Five electrons on a sphere

Five electrons move on a continuous sphere of radius R = 0.1 bohr. In units of R and ħ²/mR², and with angular momenta l, H = Σ½lᵢ² + ΣV over ten pairs, with V = 0.1/r along the chord r. E is the lowest level of symmetry ⁴Fᵉ.

Bounds are rounded outwards (lower ones down, upper ones up). Gaps come from the printed numbers.

Shells l = 0, 1, 2, 3, … have energies 0, 1, 3, 6, … This symmetry first occurs in the configuration s²p²d, and has 1, 1, 7, 5, 3, 8, 13, … multiplets at kinetic energies 5, 7, 8, 9, 10, 11, 12, … So r ≤ 2 gives E ≥ 5 + 10 × 0.05 = 5.5.

In Legendre polynomials 1/r = ΣPₖ and r = 4/3 − (4/5)P₁ − (4/21)P₂ − (4/45)P₃ − … By exchange symmetry and angular momentum J, that state and the first of some other symmetries have these numbers of pairs.
pair | J | ⟨1/r⟩ = ⟨P₀⟩ + ⟨P₁⟩ + … | ⟨r⟩ | ⁴Fᵉ | ⁴Dᵉ | ²Gᵉ | ²Dᵉ
s², symmetric | 0 | 1 | 4/3 | 1 | 1 | 1 | 0
sp, antisymmetric | 1 | 1 − 1/3 = 2/3 | 8/5 | 3 | 3 | 3 | 3
sp, symmetric | 1 | 1 + 1/3 = 4/3 | 16/15 | 1 | 1 | 1 | 1
sd, antisymmetric | 2 | 1 + 0 − 1/5 = 4/5 | 48/35 | 3/2 | 3/2 | 3/2 | 0
sd, symmetric | 2 | 1 + 0 + 1/5 = 6/5 | 136/105 | 1/2 | 1/2 | 1/2 | 0
p², antisymmetric | 1 | 1 + 0 − 1/5 = 4/5 | 48/35 | 1 | 1 | 0 | 3
p², symmetric | 0 | 1 + 0 + 2/5 = 7/5 | 44/35 | 0 | 0 | 0 | 1/3
p², symmetric | 2 | 1 + 0 + 1/25 = 26/25 | 232/175 | 0 | 0 | 1 | 8/3
pd, antisymmetric | 1 | 1 − 1/15 + 1/5 − 9/35 = 92/105 | 48/35 | 0 | 9/10 | 0 | 0
pd, antisymmetric | 2 | 1 + 1/5 − 1/5 − 3/35 = 32/35 | 128/105 | 2/3 | 1/6 | 0 | 0
pd, antisymmetric | 3 | 1 − 2/5 + 2/35 − 3/245 = 158/245 | 1208/735 | 4/3 | 14/15 | 3/2 | 0
pd, symmetric | 3 | 1 + 2/5 + 2/35 + 3/245 = 72/49 | 736/735 | 0 | 0 | 1/2 | 0
For ⁴Fᵉ, first order is 5 + 0.1 × (1.0000 + 2.0000 + 1.3333 + 1.2000 + 0.6000 + 0.8000 + 0.6095 + 0.8599), so E ≤ 5.841. Bazley's V ≥ Π(ΠV⁻¹Π)⁻¹Π, with Π projecting on this configuration, puts 1/⟨r⟩ for ⟨1/r⟩, giving 5 + 0.1 × (0.7500 + 1.8750 + 0.9375 + 1.0938 + 0.3860 + 0.7292 + 0.5469 + 0.8113) ≈ 5.713. The untouched levels start at 7, so E ≥ 5.712.

Projecting V + c on all products under a kinetic cut leaves the others above cut − 10c. For example 1/(V + 1.6) ≈ 0.590 − 0.0297P₁ − 0.0262P₂ − 0.0235P₃ − … Against Rayleigh–Ritz there, relative to the Coulomb shift 0.837:
cut | multiplets | c | lower | upper | gap | time
8 | 2 | 0.2 | 5.779 | 5.840 | 7.3% | 20 ms
9 | 9 | 0.3 | 5.797 | 5.839 | 5.0% | 40 ms
12 | 25 | 0.6 | 5.813 | 5.838 | 3.0% | 0.10 s
15 | 72 | 0.9 | 5.818 | 5.837 | 2.3% | 0.26 s
18 | 161 | 1.2 | 5.822 | 5.837 | 1.8% | 0.57 s
22 | 332 | 1.6 | 5.824 | 5.837 | 1.6% | 1.9 s
At the last cut c = 0 would give 5.805. Altogether 5.824 ≤ E ≤ 5.837. In the trial state's main configurations, the projected (and trial) state has weight 0.999 (0.999) in s²p²d, and its pairs average P₁ ≈ −0.112 (−0.112), P₂ ≈ −0.048 (−0.048) and P₃ ≈ −0.008 (−0.008).

The same method encloses those other symmetries' lowest levels.
symmetry | first in | first order | lowest level | against E
⁴Dᵉ | s²p²d | 5 + 0.1 × (1.0000 + 2.0000 + 1.3333 + 1.2000 + 0.6000 + 0.8000 + 0.7886 + 0.1524 + 0.6019) ≈ 5.848 | [5.829, 5.844] | order undecided
²Gᵉ | s²p²d | 5 + 0.1 × (1.0000 + 2.0000 + 1.3333 + 1.2000 + 0.6000 + 1.0400 + 0.9673 + 0.7347) ≈ 5.888 | [5.861, 5.883] | 0.024 to 0.059 above
²Dᵉ | sp⁴ | 4 + 0.1 × (2.0000 + 1.3333 + 2.4000 + 0.4667 + 2.7733) ≈ 4.897 | [4.869, 4.890] | 0.934 to 0.968 below